Order of two Bloch levels at K in a hexagonal lattice with space group P6/mmm

A particle in the infinite continuum has H = −∇² + V, with

V = −0.3 C₁ + 0.2 C₂
C₁ = cos z
C₂ = [cos x + cos y + cos(x − y)] cos z

The coordinates are the phases bᵢ·r of the cell's reciprocal basis, so ∇² = ∂x² + ∂x∂y + ∂y² + 1.5∂z², with energies in units of ħ²b₁²/2m. Reciprocal vectors G = (h, j, l) have integer entries, and |G|² = h² + hj + j² + 1.5l².

At Bloch vectors ±k, with k = (1/3, 1/3, 0), sector A is even under (x, y, z) → (−x, −x + y, z) and (x, y, −z), and odd under (−x + y, y, z). Sector B is even under (x, y, −z), and odd under (−x, −x + y, z) and (x, x − y, z). Bound their lowest levels, E_A and E_B, and Δ = E_B − E_A.

Bounds and percentage ranges are rounded outwards (lower limits down, upper ones up), and each term in a sum's upper bound is rounded up. Percentages and bounds on Δ come from the printed numbers.

Term by term V ≥ −(0.3×1 + 0.2×3) = −0.9, and subdividing the cell proves V ≥ v = −0.601.

Sector A has symmetrized waves of kinetic energy 1/3, 4/3, 11/6, …, of which four are needed.

function | kinetic energy t | mean square
f₁ = sin(2x/3 − y/3) − sin(x/3 − 2y/3) − sin(x/3 + y/3) | 1/3 | 3/2
f₂ = [sin(2x/3 − y/3) − sin(x/3 − 2y/3) − sin(x/3 + y/3)] cos z | 11/6 | 3/4
f₃ = [sin(4x/3 − 2y/3) − sin(2x/3 − 4y/3) − sin(2x/3 + 2y/3)] cos z | 17/6 | 3/4
f₄ = [sin(5x/3 − 4y/3) + sin(5x/3 − y/3) − sin(4x/3 − 5y/3) − sin(4x/3 + y/3) − sin(x/3 − 5y/3) − sin(x/3 + 4y/3)] cos z | 23/6 | 3/2

C₁f₁ = f₂
C₂f₁ = f₂ − f₃ + (1/2) f₄
Vf₁ = −0.1 f₂ − 0.2 f₃ + 0.1 f₄

So f₁ has energy θ = 1/3, and squared couplings (after normalization) w₂ = 0.1²/2 = 0.005, w₃ = 0.2²/2 = 0.02 and w₄ = 0.1² = 0.01. W = V − v is nonnegative with mean 0.601 in f₁, so Cauchy–Schwarz gives W ≥ |Wf₁⟩⟨Wf₁|/⟨f₁, Wf₁⟩ (Aronszajn). This rank-one term lifts the lowest level of −∇² + v from −803/3000 to at least E, for any E between that and the next level, 2197/3000, at which Σ w/(t + v − E) ≤ 0.601²/(E + 803/3000) − 0.601. At E = 0.314 the left side is 0.005/(551/600) + 0.02/(1151/600) + 0.01/(1751/600) ≤ 0.0055 + 0.0105 + 0.0035 = 0.0195 and the right is at least 0.0199, so E_A ≥ 0.314. V averages 0 in f₃, so f₁ + u f₃ has energy (1/3 − 0.2 u + (17/12) u²)/(1 + 0.5 u²), and u = 0.08 gives E_A ≤ 0.326.

Sector B starts at t = 1/3, 4/3, 11/6, …, of which five are needed.

function | t | mean square
g₁ = cos(2x/3 − y/3) − cos(x/3 + y/3) | 1/3 | 1
g₂ = cos(2x/3 − y/3) cos z − cos(x/3 + y/3) cos z | 11/6 | 1/2
g₃ = cos(4x/3 − 2y/3) cos z − cos(2x/3 + 2y/3) cos z | 17/6 | 1/2
g₄ = cos(5x/3 − y/3) cos z − cos(4x/3 + y/3) cos z | 23/6 | 1/2
g₅ = cos(5x/3 − 4y/3) cos z − cos(x/3 + 4y/3) cos z | 23/6 | 1/2

C₁g₁ = g₂
C₂g₁ = −(1/2) g₂ − (1/2) g₃ + (1/2) g₄ + (1/2) g₅
Vg₁ = −0.4 g₂ − 0.1 g₃ + 0.1 g₄ + 0.1 g₅

Here θ = 1/3, and w₂ = 0.4²/2 = 0.08, w₃ = 0.1²/2 = 0.005, w₄ = 0.1²/2 = 0.005 and w₅ = 0.1²/2 = 0.005. Now W has mean 0.601, and E = 0.256 lies between −803/3000 and 2197/3000. The sum is 0.08/(2929/3000) + 0.005/(5929/3000) + 0.01/(8929/3000) ≤ 0.0820 + 0.0026 + 0.0034 = 0.0880, against 0.601²/(1571/3000) − 0.601 ≥ 0.0887, so E_B ≥ 0.256. V averages 0 in g₂, so g₁ + u g₂ has energy (1/3 − 0.4 u + (11/12) u²)/(1 + 0.5 u²), and u = 0.26 gives E_B ≤ 0.282.

So far −0.07 ≤ Δ ≤ −0.032, which already puts B lower. Now let P project on a sector's n functions of least kinetic energy, listed above or not. Ritz's upper bound ignores the rest. Schur's lower bound keeps the couplings to them, but lowers V to −0.601 among them. Aronszajn's lowers W = V + 0.601 ≥ 0 to WP(PWP)⁻¹PW, and also bounds the second level, which Temple's inequality needs.

sector | n | Ritz (upper) | Schur | Aronszajn | Temple | (upper − best lower)/splitting | time
A | 1 | 0.334 | 0.314 | 0.314 | 0.245 | 47% | 5 ms
A | 3 | 0.330 | 0.315 | 0.316 | 0.297 | 33% | 5 ms
A | 7 | 0.318962 | 0.318914 | 0.318914 | 0.318654 | 0.11% | 5 ms
A | 16 | 0.3189219 | 0.3189180 | 0.3189181 | 0.3188832 | 0.0089% | 6 ms
A | 36 | 0.31891832 | 0.31891831 | 0.31891831 | 0.31891827 | 2.3×10⁻⁵% | 8 ms
B | 1 | 0.334 | 0.246 | 0.256 | 0.095 | 183% | 5 ms
B | 3 | 0.2817 | 0.2751 | 0.2753 | 0.2649 | 15% | 5 ms
B | 7 | 0.2795 | 0.2758 | 0.2758 | 0.2680 | 8.7% | 5 ms
B | 17 | 0.27667 | 0.27632 | 0.27633 | 0.27475 | 0.80% | 6 ms
B | 40 | 0.27635600 | 0.27635521 | 0.27635522 | 0.27634710 | 0.0018% | 8 ms

Hence −0.04256310 ≤ Δ ≤ −0.04256231, and B is lower. Among all the levels at this k (uncertified), E_A is band 3 and E_B is shared by bands 1 and 2.

First-order perturbation theory gives Δ = 0, missing the splitting. Second order gives 1/3 − 0.005/1.5 − 0.02/2.5 − 0.01/3.5 ≈ 0.3191429 for A, which is provably too high, by about 0.53% of |Δ|. For B it gives 1/3 − 0.08/1.5 − 0.005/2.5 − 0.01/3.5 ≈ 0.2751429, which is provably too low, by 2.8% to 2.9% of |Δ|.

Against E_A ≈ 0.31891831, at n = 7 the Ritz value, 0.31896134, is 0.00004303 too high and the Schur bound, 0.31891415, is 0.00000416 too low. The omitted part of the state has mean kinetic energy 6.9 and mean potential −0.03 (uncertified), where the bound assumes −0.601. Giving every omitted function the least of their kinetic energies, 16/3, makes the Schur bound 0.31889539, which multiplies its error by 5.5. Using the floor −0.9 instead makes the Schur bound 0.31891165, which multiplies its error by 1.6.